BC₂¹⁶⁺ as a scalene triangle: a two-sided bound from Temple's inequality, with the next level bounded by Sturmians

An electron moves around these fixed nuclei, with positions (x, y, z) in bohr:
  1: charge 5 at (−0.56, 0.07, 0)
  2: charge 6 at (−0.03, −0.14, 0)
  3: charge 6 at (0.35, 0.1, 0)
E is the ground-state energy. In atomic units, without the constant repulsion between the nuclei, H = −∇²/2 + V, where V is the sum over the nuclei of −(charge)/(distance from the nucleus). Write Δ for ∇².
A variational calculation with many Gaussians gives E ≈ −41.965 (computed). It guides the search, but the proof does not rely on it. The task is to bound E from both sides, without a basis set. Proved bounds are rounded outwards at each step, and the window comes from the printed bounds.

Let E₁ be the next level among states that are even in z, as the lowest one is. On these states (H − E)(H − E₁) ≥ 0, as no level lies between. For a trial state with mean ⟨H⟩ < E₁ and variance σ² = ⟨H²⟩ − ⟨H⟩², that gives
  ⟨H⟩ − σ²/(E₁ − ⟨H⟩) ≤ E ≤ ⟨H⟩ (Temple's inequality).
E₁ may be replaced by a proved lower bound that is still above ⟨H⟩, but not by a variational estimate, which is too high. So first bound E₁ from below.

Let T = (k² − ∇²)/2. By the Birman–Schwinger principle, H has as many levels below −k²/2 as −kT⁻¹V has eigenvalues above k. For one nucleus of charge Z, that operator's eigenvalues are Z/n, and its eigenfunctions are the Sturmians of shell n, which are hydrogen-like orbitals that all have the exponent k. Keep the shells n ≤ N on each nucleus, and raise its other eigenvalues to Z/(N + 1). In the inner product ⟨f|T|g⟩, that gives
  −kT⁻¹V ≤ C + F,
where the number C is the sum of Z/(N + 1) over the nuclei, and F is the sum of Z(1/n − 1/(N + 1)) times the projection on each shell that is kept. F has finite rank, so its eigenvalues are those of a small matrix of the Sturmians' overlaps. These are polynomials times exponentials, such as (1 + kR) exp(−kR) for two 1s Sturmians a distance R apart. If C plus F's second largest eigenvalue on these states is at most k, then E₁ ≥ −k²/2. Each step tries one more shell on each group of nuclei, up to N = 3, and keeps the best if it gains enough. Here are the smallest such k, rounded up, as shells are added, where N is listed for the groups of nuclei {1}, {2} and {3}:
  N | size of the matrix | C | k | F's two largest eigenvalues | −k²/2, rounded down
  1, 1, 1 | 3 | 8.500 | 11.4 | 3.110, 2.892 | −65.0
  2, 1, 1 | 6 | 7.667 | 10.9 | 3.341, 3.130 | −59.5
  1, 2, 1 | 6 | 7.500 | 10.6 | 4.031, 3.031 | −56.2 (kept)
  1, 1, 2 | 6 | 7.500 | 10.6 | 4.029, 3.035 | −56.2
  2, 2, 1 | 9 | 6.667 | 10.1 | 4.063, 3.342 | −51.1 (kept)
  1, 3, 1 | 12 | 7.000 | 10.3 | 4.532, 3.204 | −53.1
  1, 2, 2 | 9 | 6.500 | 10.4 | 4.278, 3.844 | −54.1
  3, 2, 1 | 15 | 6.250 | 10 | 4.131, 3.745 | −50.0
  2, 3, 1 | 15 | 6.167 | 9.6 | 4.577, 3.433 | −46.1
  2, 2, 2 | 12 | 5.667 | 9.48 | 4.418, 3.811 | −45.0 (kept)
  3, 2, 2 | 18 | 5.250 | 9.13 | 4.546, 3.872 | −41.7 (kept)
  2, 3, 2 | 18 | 5.167 | 9.26 | 4.868, 4.088 | −42.9
  2, 2, 3 | 18 | 5.167 | 9.28 | 4.853, 4.106 | −43.1
  3, 3, 2 | 24 | 4.750 | 8.88 | 5.034, 4.123 | −39.5 (kept)
  3, 2, 3 | 24 | 4.750 | 8.93 | 4.981, 4.172 | −39.9
  3, 3, 3 | 30 | 4.250 | 8.73 | 5.441, 4.478 | −38.2 (kept)
At k = 8.73, the condition was verified in interval arithmetic, which proves E₁ ≥ −38.2.

Terms that are alike share a coefficient, and are written as sums:
  Σ is over all the nuclei
  Σ_A is over nucleus 1
  Σ_C is over nucleus 3
  Σ_K is over the pair (2, 3), 0.45 apart
  Σ_L is over the pair (1, 2), 0.57 apart
  Σ_M is over the pair (1, 3), 0.91 apart
  Σ_T is over the triple (1, 2, 3)
Inside a sum, a, b and d are the electron's distances from the first, second and third nucleus. So |∇a| = 1 and Δa = 2/a, and c = ∇a·∇b is the cosine of the angle between the directions to the two nuclei. Also r² = x² + y² + z².

Now take ψ = P, with P a combination of Slater-like functions, so that Hψ = VP − ΔP/2. The variance is the mean square of Hψ/ψ − ⟨H⟩, the deviation of the local energy. The tables of regions show where that is large, but do not steer the search. Each round scans a fixed list of functions, with exponents and constants sized from the variational calculation, skipping any that are nearly combinations of those in use. Of the candidates that do not raise ⟨H⟩ too far, it keeps the one that gives the least σ². The others shown are sampled afterwards, favouring a low σ² or ⟨H⟩ but leaving out near-ties with the one kept. These rounds are only computed, and the last state is then treated rigorously.

Using the computed E, draw an exponent at random near 0.9√(−2E), and round it. Start with equal orbitals on all the nuclei, P = Σ(exp(−8.8a)).
Then ⟨H⟩ ≈ −35.2 and σ² ≈ 700. As ⟨H⟩ is above −38.2, this gives no lower bound yet.

Round 1. The variance comes from these regions:
  region | probability | share of σ² | mean deviation there
  within 0.1 of nucleus 1 | 7% | 48% | 45
  within 0.1 of nucleus 2 | 8% | 17% | 18
  within 0.1 of nucleus 3 | 8% | 19% | 23
  in between | 76% | 16% | −8
  over 0.5 from every nucleus | 1% | under 0.5% | −12
Some of the candidates have these Laplacians:
  f = Σ_C(a exp(−15a)), Δf = Σ_C((2/a − 60 + 225a) exp(−15a)).
  f = Σ_K(exp(−4.4a − 4.4b)), Δf = Σ_K((−8.8/a − 8.8/b + 38.72(1 + c)) exp(−4.4a − 4.4b)).
  f = Σ_A(exp(−30a)), Δf = Σ_A((900 − 60/a) exp(−30a)).
  f = Σ_M(b² exp(−8.8a)), Δf = Σ_M((6 − 17.6b²/a + 77.44b² − 35.2bc) exp(−8.8a)).
  f = Σ_L(b exp(−8.8a)), Δf = Σ_L((2/b − 17.6b/a + 77.44b − 17.6c) exp(−8.8a)).
With the coefficients that minimize σ² for each of the 90 candidates, the results include:
  function | its coefficient | ⟨H⟩ | σ²
  Σ_C(a exp(−15a)) | 4.3 | −35.55 | 542
  Σ_K(exp(−4.4a − 4.4b)) | 14 | −40.53 | 69.7
  Σ_A(exp(−30a)) | −0.21 | −35.62 | 492
  Σ_T((a + b + d) exp(−3a − 3b − 3d)) | 21 | −40.15 | 53.6
  Σ_M(b² exp(−8.8a)) | −1.0 | −38.32 | 517
  Σ_L(b exp(−8.8a)) | −1.6 | −38.49 | 506
Keep Σ_T((a + b + d) exp(−3a − 3b − 3d)). Rounded, P = Σ(exp(−8.8a)) + 20 Σ_T((a + b + d) exp(−3a − 3b − 3d)).
Then ⟨H⟩ ≈ −40.18 and σ² ≈ 54. Temple's correction is about 54/2.0 ≈ 27.

Round 2. The variance comes from these regions:
  region | probability | share of σ² | mean deviation there
  within 0.1 of nucleus 1 | 2% | 38% | 22
  within 0.1 of nucleus 2 | 5% | 27% | −15
  within 0.1 of nucleus 3 | 2% | 2% | −2
  in between | 87% | 31% | 0.3
  over 0.5 from every nucleus | 4% | 2% | 5
Some of the candidates have these Laplacians:
  f = Σ_M(exp(−7.04a − 1.76b)), Δf = Σ_M((−14.08/a − 3.52/b + 3.0976(17 + 8c)) exp(−7.04a − 1.76b)).
  f = Σ_K(exp(−7.04a − 1.76b)), Δf = Σ_K((−14.08/a − 3.52/b + 3.0976(17 + 8c)) exp(−7.04a − 1.76b)).
  f = Σ_M(exp(−4.4a − 4.4b)/(a + b)), Δf = Σ_M((−8.8/(a(a + b)) − 8.8/(b(a + b)) + 38.72(1 + c)/(a + b) − 2/(a(a + b)²) − 2/(b(a + b)²) + 17.6(1 + c)/(a + b)² + 4(1 + c)/(a + b)³) exp(−4.4a − 4.4b)).
  f = Σ_L(exp(−8.8b)/(0.2 + a)), Δf = Σ_L((−17.6/(b(0.2 + a)) + 77.44/(0.2 + a) − 2/(a(0.2 + a)²) + 17.6c/(0.2 + a)² + 2/(0.2 + a)³) exp(−8.8b)).
  f = Σ_K(exp(−8.8a)/(0.5 + b)), Δf = Σ_K((−17.6/(a(0.5 + b)) + 77.44/(0.5 + b) − 2/(b(0.5 + b)²) + 17.6c/(0.5 + b)² + 2/(0.5 + b)³) exp(−8.8a)).
  f = Σ_L(exp(−7.5a − 7.5b)), Δf = Σ_L((−15/a − 15/b + 112.5(1 + c)) exp(−7.5a − 7.5b)).
With the coefficients that minimize σ² for each of the 89 candidates, the results include:
  function | its coefficient | ⟨H⟩ | σ²
  Σ_M(exp(−7.04a − 1.76b)) | −4.8 | −41.35 | 30.9
  Σ_K(exp(−7.04a − 1.76b)) | 7.4 | −41.27 | 17.3
  Σ_M(exp(−4.4a − 4.4b)/(a + b)) | −14 | −40.49 | 48.2
  Σ_L(exp(−8.8b)/(0.2 + a)) | 1.7 | −40.64 | 26.0
  Σ_K(exp(−8.8a)/(0.5 + b)) | 2.4 | −40.89 | 22.3
  Σ_L(exp(−7.5a − 7.5b)) | no gain (meaning under about 1%)
Keep Σ_K(exp(−7.04a − 1.76b)). Rounded, P = Σ(exp(−8.8a)) + 30 Σ_T((a + b + d) exp(−3a − 3b − 3d)) + 7.4 Σ_K(exp(−7.04a − 1.76b)).
Then ⟨H⟩ ≈ −41.2 and σ² ≈ 18. Temple's correction is about 18/3.0 ≈ 6.0.

Round 3. The variance comes from these regions:
  region | probability | share of σ² | mean deviation there
  within 0.1 of nucleus 1 | 1% | 16% | 13
  within 0.1 of nucleus 2 | 9% | 9% | −2.1
  within 0.1 of nucleus 3 | 1% | 25% | −17
  in between | 87% | 47% | 0.3
  over 0.5 from every nucleus | 2% | 3% | 3.9
Some of the candidates have these Laplacians:
  f = Σ_M(exp(−8.8b)/(0.2 + a)), Δf = Σ_M((−17.6/(b(0.2 + a)) + 77.44/(0.2 + a) − 2/(a(0.2 + a)²) + 17.6c/(0.2 + a)² + 2/(0.2 + a)³) exp(−8.8b)).
  f = Σ_C(exp(−8.8a)), Δf = Σ_C((77.44 − 17.6/a) exp(−8.8a)).
  f = Σ_C(a exp(−8.8a)), Δf = Σ_C((2/a − 35.2 + 77.44a) exp(−8.8a)).
  f = Σ_K(exp(−1.76a − 7.04b)), Δf = Σ_K((−3.52/a − 14.08/b + 3.0976(17 + 8c)) exp(−1.76a − 7.04b)).
With the coefficients that minimize σ² for each of the 88 candidates, the results include:
  function | its coefficient | ⟨H⟩ | σ²
  Σ_M(exp(−8.8b)/(0.2 + a)) | 3.0 | −41.63 | 10.3
  Σ_C(exp(−8.8a)) | 2.8 | −41.65 | 10.3
  Σ_C(a exp(−8.8a)) | −1.6 | −41.20 | 16.6
  Σ_K(exp(−1.76a − 7.04b)) | 9.8 | −41.81 | 7.39
Keep Σ_K(exp(−1.76a − 7.04b)). Rounded, P = Σ(exp(−8.8a)) + 40 Σ_T((a + b + d) exp(−3a − 3b − 3d)) + 16 Σ_K(exp(−7.04a − 1.76b)) + 10 Σ_K(exp(−1.76a − 7.04b)).
Then ⟨H⟩ ≈ −41.8 and σ² ≈ 7.4. Temple's correction is about 7.4/3.6 ≈ 2.1.

Round 4. The variance comes from these regions:
  region | probability | share of σ² | mean deviation there
  within 0.1 of nucleus 1 | under 0.5% | 4% | 6
  within 0.1 of nucleus 2 | 8% | 21% | −1.3
  within 0.1 of nucleus 3 | 4% | 5% | −0.1
  in between | 86% | 67% | 0.1
  over 0.5 from every nucleus | 2% | 3% | 2.4
Some of the candidates have these Laplacians:
  f = y² exp(−8.8√(0.05 + r²))/(0.05 + r²), Δf = (2/(0.05 + r²) − 61.6y²/((0.05 + r²)√(0.05 + r²)) − 14y²/(0.05 + r²)² + 77.44r²y²/(0.05 + r²)² + 44r²y²/((0.05 + r²)²√(0.05 + r²)) + 8r²y²/(0.05 + r²)³) exp(−8.8√(0.05 + r²)).
  f = Σ_M((a + b) exp(−4.4a − 4.4b)), Δf = Σ_M((2/a − 8.8(a + b)/a + 2/b − 8.8(a + b)/b − 17.6(1 + c) + 38.72(1 + c)(a + b)) exp(−4.4a − 4.4b)).
  f = Σ_K(exp(−8.8a − 4.4b)), Δf = Σ_K((−17.6/a − 8.8/b + 19.36(5 + 4c)) exp(−8.8a − 4.4b)).
With the coefficients that minimize σ² for each of the 87 candidates, the results include:
  function | its coefficient | ⟨H⟩ | σ²
  y² exp(−8.8√(0.05 + r²))/(0.05 + r²) | 1.5 | −41.814 | 7.31
  Σ_M((a + b) exp(−4.4a − 4.4b)) | −30 | −41.851 | 6.74
  Σ_K(exp(−8.8a − 4.4b)) | −34 | −41.907 | 2.40
  Σ_L(exp(−8.8b)/(0.2 + a)) | 1.8 | −41.820 | 5.54
Keep Σ_K(exp(−8.8a − 4.4b)). Rounded, P = Σ(exp(−8.8a)) + 34 Σ_T((a + b + d) exp(−3a − 3b − 3d)) + 38 Σ_K(exp(−7.04a − 1.76b)) + 15 Σ_K(exp(−1.76a − 7.04b)) − 34 Σ_K(exp(−8.8a − 4.4b)).
Then ⟨H⟩ ≈ −41.90 and σ² ≈ 2.4. Temple's correction is about 2.4/3.7 ≈ 0.65.

Round 5. The variance comes from these regions:
  region | probability | share of σ² | mean deviation there
  within 0.1 of nucleus 1 | under 0.5% | 5% | 3
  within 0.1 of nucleus 2 | 9% | 8% | within ±0.05
  within 0.1 of nucleus 3 | 3% | 8% | −0.6
  in between | 86% | 78% | within ±0.05
  over 0.5 from every nucleus | 2% | 1% | 0.7
Some of the candidates have these Laplacians:
  f = Σ_C(exp(−15a)), Δf = Σ_C((225 − 30/a) exp(−15a)).
  f = Σ_L(exp(−8.8b)/(0.5 + a)), Δf = Σ_L((−17.6/(b(0.5 + a)) + 77.44/(0.5 + a) − 2/(a(0.5 + a)²) + 17.6c/(0.5 + a)² + 2/(0.5 + a)³) exp(−8.8b)).
  f = exp(−8.8√(0.1 + r²)), Δf = (77.44r²/(0.1 + r²) + 8.8r²/((0.1 + r²)√(0.1 + r²)) − 26.4/√(0.1 + r²)) exp(−8.8√(0.1 + r²)).
  f = Σ_K(exp(−15a − 15b)), Δf = Σ_K((−30/a − 30/b + 450 + 450c) exp(−15a − 15b)).
With the coefficients that minimize σ² for each of the 86 candidates, the results include:
  function | its coefficient | ⟨H⟩ | σ²
  Σ_C(exp(−15a)) | −0.25 | −41.916 | 2.26
  Σ_L(exp(−8.8b)/(0.5 + a)) | 2.5 | −41.921 | 1.59
  Σ_L(exp(−8.8b)/(0.2 + a)) | 1.7 | −41.922 | 1.53
  exp(−8.8√(0.1 + r²)) | −9.9 | −41.917 | 2.02
  Σ_C(a exp(−8.8a)) | 2.9 | −41.924 | 2.05
  Σ_K(exp(−15a − 15b)) | no gain
Keep Σ_L(exp(−8.8b)/(0.2 + a)). Rounded, P = Σ(exp(−8.8a)) + 50 Σ_T((a + b + d) exp(−3a − 3b − 3d)) + 40 Σ_K(exp(−7.04a − 1.76b)) + 19 Σ_K(exp(−1.76a − 7.04b)) − 38 Σ_K(exp(−8.8a − 4.4b)) + 2 Σ_L(exp(−8.8b)/(0.2 + a)).
Then ⟨H⟩ ≈ −41.92 and σ² ≈ 1.6. Temple's correction is about 1.6/3.7 ≈ 0.43.
One more round still finds a gain, but only five rounds were planned, so stop here.

For the last state kept, integration with interval arithmetic on boxes, with separate bounds at the nuclei and far away, gives −41.931 ≤ ⟨H⟩ ≤ −41.906 and σ² ≤ 1.59. Temple's correction is at most 1.59/3.70 ≤ 0.430, which proves −42.361 ≤ E ≤ −41.906, a window of 0.46.